Three protons and three neutrons in the 0f7/2 shell with J = 0 and J = 2 pairing: bounds on the lowest I = 1, T = 0 level

Three protons and three neutrons occupy one j = 7/2 orbit, a finite basis of 16 states, as in the simplest model of ⁴⁶V on a ⁴⁰Ca core. In MeV,
H = −n₀ − 0.25 n₂,
where n_J counts the pairs of angular momentum J = 0, …, 7 (isospin 1 for even J, 0 for odd). Bound E, the lowest of the seven levels with total spin I = 1 and isospin T = 0.

Bounds are rounded outwards (lower ones down, upper ones up). Gaps and percentages come from the printed numbers.

⟨H⟩ depends only on the mean n_J ≥ 0, so minimizing it under any conditions that every state obeys bounds E from below. There are 6·5/2 = 15 pairs, so E ≥ 15·(−1) = −15. Written as a sum over pairs, T² fixes Y = n₀ + n₂ + n₄ + n₆ at T(T + 1)/2 + 3·6·4/8 = 9. Likewise I² fixes X = 2 n₁ + 6 n₂ + 12 n₃ + 20 n₄ + 30 n₅ + 42 n₆ + 56 n₇ at I(I + 1) + 6·4·j(j + 1) = 2 + 378 = 380. These sum rules give −7.96, at n₀ = 167/21, n₆ = 22/21 and n₇ = 6.

The square of the rank-k multipole operator (k = 2, …, 7) can't be negative. Recoupled into pairs, it is G_k = 6 + 2 Σ R_k(J) n_J ≥ 0, with R_k(J) = −8(−1)^J{7/2 7/2 J; 7/2 7/2 k} (a 6j symbol). The isovector one (k ≥ 1) is G′_k = 18 + 2 (Σ_(J even) − 3 Σ_(J odd)) R_k(J) n_J ≥ 0. The SO(5) quasi-spin Casimir gives n₀ = [(6 − v)(16 − v)/4 + t(t + 1)]/8 at seniority v and reduced isospin t. State counting allows (v, t) = (2, 0), (4, 1) and (6, 0), with n₀ = 7/4, 1 and 0, so n₀ ≤ 7/4.

Of these 14 inequalities the minimum violates six. Each step imposes the violated one that raises the bound most. Only the closest runners-up are named, and bounds come from the unrounded minima.
1. Imposing n₀ ≤ 7/4 gives E ≥ −3.56, at n₀ = 7/4, n₂ = 521/72, n₆ = 1/72 and n₇ = 6. In its place, G₇ (which was −9.9) would give −4.87, G′₁ (which was −25) would give −5.59 and G₃ (which was −8.4) would give −5.78.
2. G′₁ = 18 − (126 n₀ − 354 n₁ + 102 n₂ − 234 n₃ + 46 n₄ − 18 n₅ − 42 n₆ + 294 n₇)/63 is −25.2 there. Imposing G′₁ ≥ 0 gives E ≥ −2.87, at n₀ = 7/4, n₂ = 215/48, n₅ ≈ 3.82, n₆ = 133/48 and n₇ ≈ 2.18. In its place, G₇ (which was −4.3) would give −3.02.
3. G₇ = 6 − (12870 n₀ − 10010 n₁ + 6006 n₂ − 2730 n₃ + 910 n₄ − 210 n₅ + 30 n₆ − 2 n₇)/6435 is −1.57 there. Imposing G₇ ≥ 0 gains nothing, but moves the minimum to n₀ = 7/4, n₁ ≈ 1.05, n₂ = 215/48, n₅ ≈ 1.63, n₆ = 133/48 and n₇ ≈ 3.32.
4. G₃ = 6 − (462 n₀ + 286 n₁ + 22 n₂ − 186 n₃ − 202 n₄ + 6 n₅ + 238 n₆ − 98 n₇)/231 is −0.72 there. Imposing G₃ ≥ 0 gains nothing, but moves the minimum to n₀ = 7/4, n₁ ≈ 0.919, n₂ = 215/48, n₃ ≈ 0.545, n₅ ≈ 0.987, n₆ = 133/48 and n₇ ≈ 3.55.
Now all 14 hold. The linear program's multipliers give a certificate, in which no term after the first is negative in this sector. Using Σ n_J = 15,
H = −551/192 + (11/72) n₄ + (17/24) (7/4 − n₀) + (7/256) G′₁ − (7/96) (Y − 9) + (1/192) (X − 380) ≥ −551/192.
Leaving out one group at a time, the linear program falls to −3.50 without seniority and to −3.02 without the G′_k, and can spare the even-rank G_k or the odd-rank G_k.

Trial states in this sector bound E from above. One of greatest G₂, with n_J ≈ 0.70, 1.21, 3.96, 1.19, 1.29, 0.61, 3.05, 2.98, gives E ≤ −1.68. The best I = 1, T = 0 vector in 250 determinants (40 ms), with n_J ≈ 1.71, 1.32, 1.40, 1.21, 2.25, 1.44, 3.64, 2.03, gives E ≤ −2.06. The best vector's excess of 0.81 MeV over −2.87 comes from the certificate's terms (multiplier times value in the unrounded state), led by (7/256)·16.0 for G′₁ (54%), (11/72)·2.25 for n₄ (42%) and (17/24)·0.0356 for (7/4 − n₀) (3%). The other 1% is rounding.

For O of the form a†a†a† (T1) or a†a†a (T2), the three-body terms of O†O + OO† ≥ 0 cancel, which leaves 37 matrix conditions on the n_J, of size ≤ 8. Another minimum of the linear program violates 16, above all T2 at rank 13/2 and isospin 1/2. That one implies −85 n₀ + 79 n₁ − 39 n₂ + 47 n₃ + 69 n₄ + 34 n₅ − 10 n₆ + 32 n₇ ≥ 0, where step 4 has −106, and this cut alone gives −2.75. With all 37, a minimum (uncertified) has n_J ≈ 1.75, 0.89, 3.51, 1.09, 1.08, 0.54, 2.66, 3.47.
conditions | E ≥ | gap | time
sum rules | −7.96 | 440% | <1 ms
linear program | −2.87 | 60% | 2 ms
+ T1 | −2.87 | 60% | 20 ms
+ T2 | −2.63 | 43% | 50 ms
Gaps to the upper bound are shares of the 1.34 MeV of binding below −0.72, the mean energy of all T = 0 states. So −2.63 ≤ E ≤ −2.06 MeV, with the lower bound from the T2 row, whose own certificate isn't printed.

Adding ⟨H⟩ ≤ −2.06 and extremizing each n_J encloses its mean in the true lowest state.
J | linear program | + T1, T2
0 | 0.60 to 1.75 | 0.86 to 1.75
1 | 0.00 to 2.52 | 0.00 to 1.90
2 | 1.24 to 5.82 | 1.24 to 4.78
3 | 0.00 to 3.93 | 0.00 to 3.36
4 | 0.00 to 5.31 | 0.62 to 4.66
5 | 0.00 to 6.00 | 0.00 to 4.49
6 | 0.70 to 5.59 | 1.32 to 4.49
7 | 0.00 to 4.17 | 0.44 to 3.53
An average state of this isospin has n₀ = 9/28, so the lowest one has at least 2.6 times as many J = 0 pairs.